Quantum free energy of scalar vibrations on the dual martini lattice with two types of bond at T = 1/10

The infinite dual martini lattice has sites A and B in each cell (r₁,r₂). With a bare letter meaning cell 0, the bonds of type 1 are the translates of A–A(1,0), A–A(0,1), A–A(1,−1), A–B and A–B(−1,0); those of type 2 are the translates of A–B(0,−1). Each site has one displacement u, with mass 1. Bonds have energy ½κ(u − u′)², with κ = 2 on type 1 and 1 on type 2. With ħ and Boltzmann's constant 1, bound W, the excess of the quantum over the classical free energy per mode.

Bounds are rounded outwards (lower ones down, upper ones up), and the gaps between them come from the printed numbers.

W is the mean of g = T ln(sinh y/y), y = 5√x, over the eigenvalues x = ω² of D, the matrix of force constants. As a sum of T ln(1 + x/ν²) over Matsubara frequencies ν, g(x) has derivatives of alternating sign. The absolute entries of D map the site weights (5, 1) to (150, 30), at most 30 times as much, so x ≤ 30.

Summing the squares in a row of Dᵏ gives the diagonal of D²ᵏ.
At A, D²: 17² + 8×2² + 1² = 322; D⁴: 322² + 4×58² + 2×56² + 2×38² + 14² + 7×8² + 2×6² + 10×4² + 2×2² = 127184.
At B, D²: 5² + 2×2² + 1² = 34; D⁴: 2×38² + 34² + 14² + 8² + 2×6² + 6×4² + 6×2² = 4496; D⁶: 2×664² + 336² + 264² + 2×186² + 160² + 4×116² + 2×82² + 2×44² + 6×24² + 2×20² + 4×16² + 4×12² + 9×8² + 6×4² = 1236848.

For k = 0, 1, …, the moments mₖ = ⟨xᵏ⟩ begin 1, 11, 178, 3332, 65840, 1334696, 27484384, 572348144. The means of (30 − x)xᵏ begin 19, 152, 2008, 34120, 640504, 12556496.

A Gauss, Radau or Lobatto rule replaces the spectrum by a few weighted nodes with the same moments up to order K, fixing none, one or both ends of x's range as nodes. The others are the roots of a polynomial that is orthogonal under the weight which vanishes at those ends. The rule integrates a Hermite interpolant of g, whose remainder has one sign, so rules with a node at 0 give lower bounds and the others upper bounds.
K = 1: Lobatto gives (19/30) g(0) + (11/30) g(30), so W ≥ 0.857.
   Gauss gives g(11), so W ≤ 1.309.
K = 2: Radau gives (57/178) g(0) + (121/178) g(178/11), so W ≥ 1.116.
   Radau gives (19/22) g(8) + (3/22) g(30) ≈ 0.933 + 0.319, so W ≤ 1.252.
K = 3: Lobatto gives (627/2510) g(0) + 0.6853 g(251/19) + (207/3190) g(30) ≈ 0 + 0.9992 + 0.1517, so W ≥ 1.150.
   Gauss, from the roots of 19x² − 458x + 1656, gives 0.56904 g(4.4298) + 0.43096 g(19.675) ≈ 0.4255 + 0.7924, so W ≤ 1.218.
K = 4: Radau, from the roots of 621x² − 16393x + 77162, gives 0.09560 g(0) + 0.5185 g(6.131) + 0.38591 g(20.267) ≈ 0 + 0.4755 + 0.7217, so W ≥ 1.197.
   Radau, from the roots of 1881x² − 42883x + 144272, gives 0.5377 g(4.103) + 0.448885 g(18.6954) + 0.01340 g(30) ≈ 0.3828 + 0.8014 + 0.0313, so W ≤ 1.216.
K = 5: Lobatto, from the roots of 9017x² − 225341x + 952794, gives 0.06848 g(0) + 0.5152 g(5.391) + 0.41036 g(19.599) + 0.005989 g(30) ≈ 0 + 0.4361 + 0.7528 + 0.0140, so W ≥ 1.202.
   Gauss, from the roots of 7377x³ − 270861x² + 2751634x − 6634880, gives 0.4543 g(3.505) + 0.233416 g(12.2277) + 0.31231 g(20.984) ≈ 0.2922 + 0.3251 + 0.5959, so W ≤ 1.214.
K = 6: Radau, from the roots of 829360x³ − 33559627x² + 391398271x − 1132116134, gives 0.03261 g(0) + 0.48193 g(4.3248) + 0.22098 g(14.770) + 0.26448 g(21.370) ≈ 0 + 0.35486 + 0.34400 + 0.50992, so W ≥ 1.2087.
   Radau, from the roots of 3914780x³ − 134324573x² + 1245594179x − 2798887696, gives 0.42154 g(3.3217) + 0.22724 g(10.509) + 0.34931 g(20.482) + 0.001906 g(30) ≈ 0.26177 + 0.28928 + 0.65727 + 0.00446, so W ≤ 1.2128.

Gaps are relative to the last row's midpoint, W ≈ 1.21, and some odd K are skipped.
K | W ≥ | W ≤ | gap/W
6 | 1.2087 | 1.2128 | 0.34%
7 | 1.2093 | 1.2120 | 0.22%
8 | 1.2100 | 1.2118 | 0.15%
10 | 1.21068 | 1.21131 | 0.052%
12 | 1.21094 | 1.21122 | 0.023%
14 | 1.21100 | 1.21114 | 0.012%
16 | 1.211050 | 1.211110 | 0.0050%
18 | 1.211066 | 1.211099 | 0.0027%
20 | 1.211073 | 1.211090 | 0.0014%
These rules and 20 exact moments took 0.2 s. The Wigner–Kirkwood series begins 55/12 − 2225/36 + 148750/81 − 12859375/189 ≈ −66260, with growing terms. Over a range of T, K = 8 gives:
T | W ≥ | W ≤
2/5 | 0.759347 | 0.759363
1/5 | 1.01507 | 1.01548
1/10 | 1.2100 | 1.2118
1/20 | 1.3414 | 1.3445
1/40 | 1.4241 | 1.4282

Doubling the mass of every B changes the moments to 1, 39/4, 1313/8, 50175/16, 1993345/32, …, and K = 20 then gives 1.070834 ≤ W′ ≤ 1.070852. The reduced isotopic partition-function ratio r per B has ln r = 2(W − W′)/T, so 2.80442 ≤ ln r ≤ 2.80512, where Bigeleisen and Mayer's first-order formula gives 10.4.